A moment hierarchy for spins 1 on a hexagonal prism

All 12 sites have spin s = 1. H = Σ J Sᵢ·Sⱼ over 18 bonds:
J = 2 on 1–2, 1–6, 2–3, 3–4, 4–5, 5–6, 7–8, 7–12, 8–9, 9–10, 10–11, 11–12
J = 1 on 1–7, 2–8, 3–9, 4–10, 5–11, 6–12
It has 531,441 states and 24 site symmetries. Enclose its ground-state energy E₀.

Bounds, including those in the coupled state's steps, are rounded outwards (lower ones down, upper ones up). Gaps and percentages come from the printed bounds.

Luttinger–Tisza. The matrix J has det(x − J) = (x + 5)(x + 3)³(x + 1)²(x − 1)²(x − 3)³(x − 5). Its lowest eigenvalue is −5, so J + μ ⪰ 0 for μ = 5. Then H + ½Σ μSᵢ² is a sum of squares, and E₀ ≥ −½Σ μ s(s+1) = −½(12×5×2) ≥ −60.000. With s² instead, unentangled states have ⟨H⟩ ≥ −30.000.

Or split H into solvable pieces and their symmetry images, and add up the minima. S(A) sums the spins on the sites A:
  0.5 S₁·S(2,6,7) ≥ −0.5×1×(3 + 1) = −2 [12 images]
  0.5 S₁·S(2,6) ≥ −0.5×1×(2 + 1) = −1.5 [12 images]
Pairs in several pieces get their full J: 4×0.5 = 2 on 1–2; 2×0.5 = 1 on 1–7 (and pairs equivalent by symmetry). So E₀ ≥ −12×2 − 12×1.5 = −42. Luttinger–Tisza's optimum would make 0.5 S₁·S(2,6,7) ≈ −3.0, below its minimum.

From above, couple spins of sizes a and b to c (a ⊗ b → c), step by step. In a coupled state Sᵢ acts as gᵢS(A) (projection theorem), with g = 1 at first. Joining A to B adds the energy K times the product S(A)·S(B), where K = Σ J gᵢgⱼ over the bonds between them:
  Align S(2,6,7) to 3: g = 1/3.
  Align S(3,8,10) to 3: g = 1/3.
  S₁ with S(2,6,7), 1 ⊗ 3 → 2: product (6 − 2 − 12)/2 = −4, K = 2×2×(1/3) + 1×(1/3) = 5/3, energy −20/3; g scales by (2 − 4)/6 = −1/3 and 4/3.
  S(3,8,10) with S₉, 3 ⊗ 1 → 2: product (6 − 12 − 2)/2 = −4, K = 1×(1/3) + 2×2×(1/3) = 5/3, energy −20/3; g scales by (12 − 4)/6 = 4/3 and −1/3.
  S(1,2,6,7) with S₁₁, 2 ⊗ 1 → 3: product (12 − 6 − 2)/2 = 2, K = 0, energy 0; g scales by (6 + 2)/12 = 2/3 and 1/3.
  S(3,8,9,10) with S₅, 2 ⊗ 1 → 3: product (12 − 6 − 2)/2 = 2, K = 0, energy 0; g scales by (6 + 2)/12 = 2/3 and 1/3.
  S(1,2,6,7,11) with S₁₂, 3 ⊗ 1 → 2: product (6 − 12 − 2)/2 = −4, K = 1×(8/27) + 2×(8/27) + 2×(1/3) = 14/9, energy −56/9; g scales by (12 − 4)/6 = 4/3 and −1/3.
  S(1,2,6,7,11,12) with S₄, 2 ⊗ 1 → 3: product (12 − 6 − 2)/2 = 2, K = 0, energy 0; g scales by (6 + 2)/12 = 2/3 and 1/3.
  S(1,2,4,6,7,11,12) with S(3,5,8,9,10), 3 ⊗ 3 → 0: product (0 − 12 − 12)/2 = −12, K = 2×2×(64/243)×(8/27) + 1×(64/243)×(8/27) + 2×(8/27)×(1/3) + 2×(1/3)×(1/3) + 2×1×(8/27)×(1/3) + 2×(64/243)×(1/3) + 2×(8/27)×(8/27) = 8914/6561, energy < −16.3036.
So E₀ ≤ −2×20/3 − 56/9 − 16.3036 < −35.859, with S = 0.

Matrix-product states of spin 0 keeping 10, 30, 100 and 141 multiplets (1 s) certify E₀ ≤ −38.390, −38.604, −38.610 and −38.610. From below, minimize ⟨H⟩ over moments that obey ⟨O†O⟩ ≥ 0 for O in a growing span of operators, and two commutator conditions that any ground state meets. Quadratics are Sᵢ·Sⱼ, Sᵢ×Sⱼ and the symmetric traceless tensors SᵢᵃSⱼᵇ (also with i = j). Gaps are relative to the best trial energy, −38.610:
  the identity and the 12 spins, which is Luttinger–Tisza with the best μ (7 moments, <0.1 s): E₀ ≥ −60.000, gap 55%
  + quadratics on the 18 bonds (54 moments, <0.1 s): E₀ ≥ −39.467, gap 2.2%
  + quadratics on 42 pairs within distance 2 (121 moments, 0.1 s): E₀ ≥ −39.123, gap 1.3%
  + quadratics on all 66 pairs (135 moments, 0.1 s): E₀ ≥ −38.967, gap 0.92%
  + ⟨[H, Sᵢ·Sⱼ×Sₖ]⟩ = 0 (135 moments, <0.1 s): E₀ ≥ −38.963, gap 0.91%
  + ⟨[O†, [H, O]]⟩ ≥ 0 (135 moments, 0.4 s): E₀ ≥ −38.835, gap 0.58%
  + Sᵢ(Sⱼ·Sₖ) and Sᵢ·Sⱼ×Sₖ on connected sites (553 moments, 1 s): E₀ ≥ −38.668, gap 0.15%
So −3.2224 ≤ E₀/12 ≤ −3.2175. Entanglement gains at least −30 + 38.61 = 8.61, and the enclosure's width, 0.058, is 0.67% of that.

The quadratics gain 21.033 in reaching −38.967. That bound falls to −40.234 (6% of the gain lost) without Sᵢ·Sⱼ, falls to −46.108 (34% of the gain lost) without Sᵢ×Sⱼ and falls to −38.983 (under 1% of the gain lost) without the tensors.

Uncertified mean ⟨Sᵢ·Sⱼ⟩ in the last relaxation (trial state in brackets):
  distance 1: −1.351 (−1.348) on 12 pairs like 1–2, −1.039 (−1.043) on 6 pairs like 1–7
  distance 2: 0.875 (0.878) on 12 pairs like 1–3, 0.850 (0.854) on 12 pairs like 1–8
  distance 3: −0.851 (−0.858) on 6 pairs like 1–4, −0.807 (−0.815) on 12 pairs like 1–9
  distance 4: 0.757 (0.764) on 6 pairs like 1–10
The pieces' gap of 8.8% arises as the trial state's unrounded correlations give 0.5 S₁·S(2,6,7) ≈ −1.87 against −2 and 0.5 S₁·S(2,6) ≈ −1.35 against −1.5.

With ⟨H⟩ at most the trial energy, quadratics and commutators certify that in any ground state ⟨Sᵢ·Sⱼ⟩, averaged over the 6 pairs like 1–7, is in [−1.116, −0.929], out of [−2, 1]. Likewise S(S+1) ≤ 0.7, so the total spin is 0. As no loop is frustrated, Lieb–Mattis agrees.